Weighted Anderson clusters for a spin-(½, 2) Heisenberg strip with two sites, two triangles and two squares per cell

Each cell n ∈ ℤ has spins aₙ and bₙ of lengths ½ and 2 (ħ = 1), and

H = Σₙ [aₙ·bₙ + aₙ·aₙ₊₁ + aₙ·bₙ₊₁ + bₙ·aₙ₊₂ + bₙ·bₙ₊₂].

Bound the ground-state energy per cell, e, by sharing each coupling among its copies in a finite cluster, equally and then optimally.

Gaps come from the printed, rounded bounds.

If the translates of K add up to H, then e is at least K's lowest level. All bounds are verified and rounded outwards. On the consecutive sites b₁, a₂, b₂, a₃, b₃ (written b₁…b₃), equal shares give

K = (1/2) (a₂·b₂ + a₃·b₃) + a₂·a₃ + a₂·b₃ + b₁·a₃ + b₁·b₃.

The lowest sectors of K begin at −5.671 for total spin 0 (4 multiplets), −7.544 for 1 (12), −8.4751 for 2 (17) and −7.304 for 3 (16). So e ≥ −8.476.

The lowest multiplet has ⟨a₂·b₂⟩ = −0.83 and ⟨a₃·b₃⟩ = 1.00. To first order, moving part of a positive coupling to a copy with a higher mean raises the level. Optimizing and rounding gives

K = −0.25 a₂·b₂ + 1.25 a₃·b₃ + a₂·a₃ + a₂·b₃ + b₁·a₃ + b₁·b₃.

The lowest sectors of K begin at −6.890 for total spin 1, −7.553 for 2, −7.314 for 3 and −5.320 for 4. So e ≥ −7.553. This cluster's −7.507 in the table below uses the shares before rounding.

Matrix-product states of bond dimension χ give e ≤ −5.420 (χ = 2), −5.784 (χ = 4), −5.931 (χ = 8), −5.977 (χ = 16), −6.011 (χ = 32) and −6.022 (χ = 48). For 6 of the 8 clusters tried, picked by their results, the table has the lower bound with equal shares, that level's total spin, and the bound with optimized shares. A gap is the distance to −6.022 as a fraction of |e| ≈ 6.022.

cluster | spins | states | equal shares | total spin | gap | optimized | gap | time
b₁…b₃ | 5 | 500 | −8.476 | 2 | 41% | −7.507 | 25% | 0.04 s
a₁…b₃ | 6 | 1000 | −8.419 | 3/2 | 40% | −7.374 | 22% | 0.1 s
a₁…a₄ | 7 | 2000 | −8.467 | 1 | 41% | −7.374 | 22% | 0.2 s
b₁…b₄ | 7 | 5000 | −7.937 | ½ | 32% | −7.197 | 20% | 0.3 s
a₁…b₄ | 8 | 10000 | −7.754 | 0 | 29% | −7.121 | 18% | 0.7 s
a₁…a₅ | 9 | 20000 | −7.745 | ½ | 29% | −7.121 | 18% | 2 s

So −7.121 ≤ e ≤ −6.022. The lower bound comes from the row a₁…b₄, by a separate certificate that is not printed. Optimized, b₁…b₃ already beats the −7.745 of nine spins with equal shares. On a₁…a₄ optimizing gains 1.093. With the rest kept equal, reweighting aₙ·bₙ alone recovers 39% of the unrounded gain; aₙ·aₙ₊₁ alone, 19%; aₙ·bₙ₊₁ alone, 5%; bₙ·aₙ₊₂ alone, 6% (separate gains need not add up).

On a₁…a₅, the rounded shares below, listed from left to right, prove e ≥ −7.123. This cluster's −7.121 in the table above uses the shares before rounding. At the optimum, some state of the lowest level gives all copies of a term one mean. The means are uncertified.

term | copies' means at equal shares | new shares | common mean at the optimum | trial state
aₙ·bₙ | −1.13, −0.53, 0.26, 0.90 | −0.02, −0.07, 0.41, 0.68 | 0.064 | −0.066
aₙ·aₙ₊₁ | −0.16, −0.22, −0.27, −0.19 | 0.12, 0.48, 0.4, 0 | −0.066 | −0.056
aₙ·bₙ₊₁ | −0.60, −1.04, −1.27 | 0.37, 0.07, 0.56 | −1.267 | −1.224
bₙ·aₙ₊₂ | −0.34, −1.20, −1.28 | 0.38, 0.62, 0 | −0.319 | −0.206
bₙ·bₙ₊₂ | −5.47, −5.53 | 0.13, 0.87 | −5.533 | −4.470

With coupling J on bₙ·bₙ₊₂, the cluster b₁…b₃ has these rounded best shares. The upper bounds use χ ≤ 16.

J | equal-share bound | shares of aₙ·bₙ | e ≥ | e ≤
0.25 | −4.411 | 0, 1 | −3.673 | −2.880
0.5 | −5.731 | −0.25, 1.25 | −4.947 | −3.786
1.5 | −11.281 | −0.4, 1.4 | −10.337 | −8.236
2 | −14.125 | −0.25, 1.25 | −13.274 | −10.529